LiHe⁴⁺ at a bond length of 5, 4fσ state: a lower bound for an excited state, by cutting at its nodes

An electron moves around two fixed nuclei on the z axis: A, of charge 3, at z = −2.5, and B, of charge 2, at z = 2.5. Its distances are a from A and b from B. In atomic units, without the constant Coulomb energy between A and B,
  H = −∇²/2 + V, with V = −3/a − 2/b.
Use the prolate spheroidal coordinates λ = (a + b)/5 and μ = (a − b)/5, and let p = λ² − μ², so that λ ≥ 1, −1 ≤ μ ≤ 1 and V = 2μ/(5p) − 2λ/p. The eigenfunctions with angular momentum 0 about the axis can be taken to be a function of λ times a function of μ. E is the energy of the one with no nodes in λ and three nodes in μ, named here by its united-atom limit. Numerically, E ≈ −1.16164 (computed). The task is to prove E ≥ −1.164 without a basis set.

On functions of λ and μ, 12.5p(H + 1.164) acts as the sum of
  L = −(λ² − 1)∂²/∂λ² − 2λ∂/∂λ + 14.55λ² − 25λ and
  M = −(1 − μ²)∂²/∂μ² + 2μ∂/∂μ + 5μ − 14.55μ².
Let F be L's eigenvalue with no nodes, and G be M's with three nodes. If −1.164 is replaced by a higher energy, F + G falls, because p > 0, and it vanishes at E. So the claim is that F + G ≥ 0. Numerically F ≈ −5.5004 and G ≈ 5.5308, so the two lower bounds can afford to lose 0.0304 between them.

To bound an eigenvalue with n nodes, cut the range at any n points. Vanishing there is n conditions, so by the min–max principle the eigenvalue is at least the lowest of the pieces' own lowest eigenvalues, for functions that vanish at the cuts. Nothing is lost if the cuts are at the true nodes. By Barta's inequality, a piece's lowest eigenvalue is at least the infimum of w = Lφ/φ, or Mφ/φ, for any smooth φ that is positive inside it. Take φ to be exp(−S) times a factor that vanishes at the cuts, with separate coefficients in S on each piece. Each round works on one variable, and first tries moving its cuts, if any are free to move. If there are none, or that wins back too little of the loss, it adds a term instead. The terms to try are drawn at random from a short list, with some constants sized from the computed mean of λ. They are judged by the total over the pieces, since moving the cuts can share out a gain. Optimized values are only computed. The losses come from the printed numbers, as does the final percentage, which is rounded up.

λ needs no cut.
On λ ≥ 1, with φ = exp(−αλ),
  w = −α²(λ² − 1) + (2α − 25)λ + 14.55λ².
The best choice is α ≈ 2.52, for which inf w ≈ −5.797.

First cut μ at the nodes of the united atom's spherical harmonic, μ = −0.77, 0 and 0.77.
On −1 ≤ μ ≤ −0.77, with φ = (−0.77 − μ) exp(−αμ),
  w = −α²(1 − μ²) + (5 − 2α)μ − 14.55μ² − 2α(1 − μ²)/(−0.77 − μ) − 2μ/(−0.77 − μ).
The best choice is α ≈ 1.89, for which inf w ≈ −7.1.
On −0.77 ≤ μ ≤ 0, with φ = −μ(0.77 + μ) exp(−αμ),
  w = −α²(1 − μ²) + (5 − 2α)μ − 14.55μ² + (−2 + 1.54μ + 6μ²)/(μ(0.77 + μ)) − 2α(1 − μ²)(−0.77 − 2μ)/(μ(0.77 + μ)).
The best choice is α ≈ 1.298, for which inf w ≈ 6.6.
On 0 ≤ μ ≤ 0.77, with φ = μ(0.77 − μ) exp(−αμ),
  w = −α²(1 − μ²) + (5 − 2α)μ − 14.55μ² − (−2 − 1.54μ + 6μ²)/(μ(0.77 − μ)) + 2α(1 − μ²)(0.77 − 2μ)/(μ(0.77 − μ)).
The best choice is α ≈ −1.04, for which inf w ≈ 11.1.
On 0.77 ≤ μ ≤ 1, with φ = (μ − 0.77) exp(−αμ),
  w = −α²(1 − μ²) + (5 − 2α)μ − 14.55μ² + 2α(1 − μ²)/(μ − 0.77) + 2μ/(μ − 0.77).
The best choice is α ≈ −1.89, for which inf w ≈ 2.9.

Round 1. The bounds lose 0.30 on F and 13 on G, so work on G. An attempt to move the cuts stalls far from equal bounds. The piece whose bound is furthest below its own computed level is −1 ≤ μ ≤ −0.77, where the best S is about 1.89μ, for which w is −7, −6, −5, −4 and −3 at μ = −0.99, −0.94, −0.89, −0.83 and −0.79. Try another term in S:
  term | inf w on each piece
  1/(2 − μ) | −6.2, 6.7, 11.3, 3.3
  μ² | −6.2, 6.6, 11.3, 3.4
  ln(2 − μ) | −6.2, 6.6, 11.3, 3.3
  μ⁴ | −6.2, 6.6, 11.3, 3.3
Keep 1/(2 − μ), whose unrounded total is as high as any, so that S = αμ + β/(2 − μ).

Round 2. The bounds lose 0.30 on F and 12 on G, so work on G. The lowest piece is −1 ≤ μ ≤ −0.77. A piece's level rises as it shrinks, so adjust the cuts numerically, towards equal bounds. Rounded, the new cuts are at μ = −0.884, −0.2776 and 0.8046, and inf w on the pieces is 5.403, 5.422, 5.414 and 5.412.

Round 3. The bounds lose 0.30 on F and 0.13 on G, so work on F. The best S is about 2.52λ, for which w is −5.51, −5.79, −5.04, 4.73 and 56.34 at λ = 1.03, 1.19, 1.52, 2.35 and 3.97. Try another term in S:
  term | inf w
  ln(2 + λ) | −5.6151
  ln(1 + λ) | −5.5399
  1/(1 + λ) | −5.5131
  1/(2 + λ) | −5.5086
Keep 1/(2 + λ), so that S = αλ + β/(2 + λ).

Round 4. The bounds lose 0.0082 on F and 0.13 on G, so work on G. An attempt to move the cuts gains little. The piece whose bound is furthest below its own computed level is −0.2776 ≤ μ ≤ 0.8046, where the best S is about 0.104μ − 2.6/(2 − μ), for which w is 7.58, 5.43, 5.59, 5.42 and 6.64 at μ = −0.2, 0, 0.3, 0.5 and 0.7. Try another term in S:
  term | inf w on each piece
  1/(2 + μ) | 5.408, 5.466, 5.460, 5.415
  μ⁶ | 5.408, 5.462, 5.538, 5.415
  ln(1 + μ²) | 5.409, 5.471, 5.483, 5.415
  μ³ | 5.409, 5.470, 5.423, 5.415
  ln(2 − μ) | 5.409, 5.473, 5.515, 5.415
Keep μ⁶, which has the highest total, so that S = αμ + β/(2 − μ) + γμ⁶.

Round 5. The bounds lose 0.0082 on F and 0.12 on G, so work on G. The lowest piece is −1 ≤ μ ≤ −0.884. A piece's level rises as it shrinks, so adjust the cuts numerically, towards equal bounds. Rounded, the new cuts are at μ = −0.8844, −0.2797 and 0.8056, and inf w on the pieces is 5.492, 5.486, 5.491 and 5.486.

Round 6. The bounds lose 0.0082 on F and 0.045 on G, so work on G. An attempt to move the cuts gains little. The piece whose bound is furthest below its own computed level is −0.2797 ≤ μ ≤ 0.8056, where the best S is about 0.16482μ − 2.741/(2 − μ) + 0.188μ⁶, for which w is 8.038, 5.491, 5.547, 5.494 and 5.698 at μ = −0.2, 0, 0.3, 0.5 and 0.7. Try another term in S:
  term | inf w on each piece
  ln(1 + μ²) | 5.492, 5.499, 5.498, 5.487
  μ² | 5.492, 5.501, 5.496, 5.487
  ln(2 + μ) | 5.492, 5.500, 5.493, 5.486
  ln(2 − μ) | 5.492, 5.501, 5.497, 5.487
Keep ln(2 − μ), which has the highest total, so that S = αμ + β/(2 − μ) + γμ⁶ + δ ln(2 − μ).

Round 7. The bounds lose 0.0082 on F and 0.044 on G, so work on G. An attempt to move the cuts gains little. The piece whose bound is furthest below its own computed level is −0.2797 ≤ μ ≤ 0.8056, where the best S is about 0.87244μ − 0.6921/(2 − μ) + 0.122μ⁶ + 2.4 ln(2 − μ), for which w is 8.865, 5.516, 5.538, 5.497 and 5.619 at μ = −0.2, 0, 0.3, 0.5 and 0.7. Try another term in S:
  term | inf w on each piece
  μ⁴ | 5.492, 5.502, 5.552, 5.487
  ln(1 + μ²) | 5.492, 5.502, 5.549, 5.487
  ln(2 + μ) | 5.492, 5.502, 5.554, 5.487
Keep ln(2 + μ), which has the highest total, so that S = αμ + β/(2 − μ) + γμ⁶ + δ ln(2 − μ) + η ln(2 + μ).

Round 8. The bounds lose 0.0082 on F and 0.044 on G, so work on G. The lowest piece is 0.8056 ≤ μ ≤ 1. A piece's level rises as it shrinks, so adjust the cuts numerically, towards equal bounds. Rounded, the new cuts are at μ = −0.88456, −0.28102 and 0.80616, and inf w on the pieces is 5.5257, 5.5271, 5.5268 and 5.5269.

The bounds are now about −5.5086 and 5.5257, whose sum is safely positive. So it is enough to prove F ≥ −5.52 and G ≥ 5.52. On each piece, try subsets of the terms, and keep the fewest that leave room for rounding. Round their coefficients one at a time, optimizing the rest again. With these rounded coefficients, each piece's inequality is one for a polynomial on an interval, and is proved by Bernstein subdivision:
  λ ≥ 1: φ = exp(−S) with S = 3.59λ + 10/(2 + λ) gives w ≥ −5.52
  −1 ≤ μ ≤ −0.88456: φ = (−0.88456 − μ) exp(−S) with S = 32.7/(2 − μ) − 0.04μ⁶ gives w ≥ 5.52
  −0.88456 ≤ μ ≤ −0.28102: φ = (0.88456 + μ)(−0.28102 − μ) exp(−S) with S = 5.501μ + 8.9/(2 − μ) + 12 ln(2 − μ) gives w ≥ 5.52
  −0.28102 ≤ μ ≤ 0.80616: φ = (0.80616 − μ)(0.28102 + μ) exp(−S) with S = 17.013μ + 22.56/(2 − μ) − 0.32μ⁶ + 35.4 ln(2 − μ) − 11 ln(2 + μ) gives w ≥ 5.52
  0.80616 ≤ μ ≤ 1: φ = (μ − 0.80616) exp(−S) with S = −1.88μ + 0.5 ln(2 − μ) gives w ≥ 5.52
Hence F + G ≥ 0, and E ≥ −1.164, which is within 0.21% of the computed E.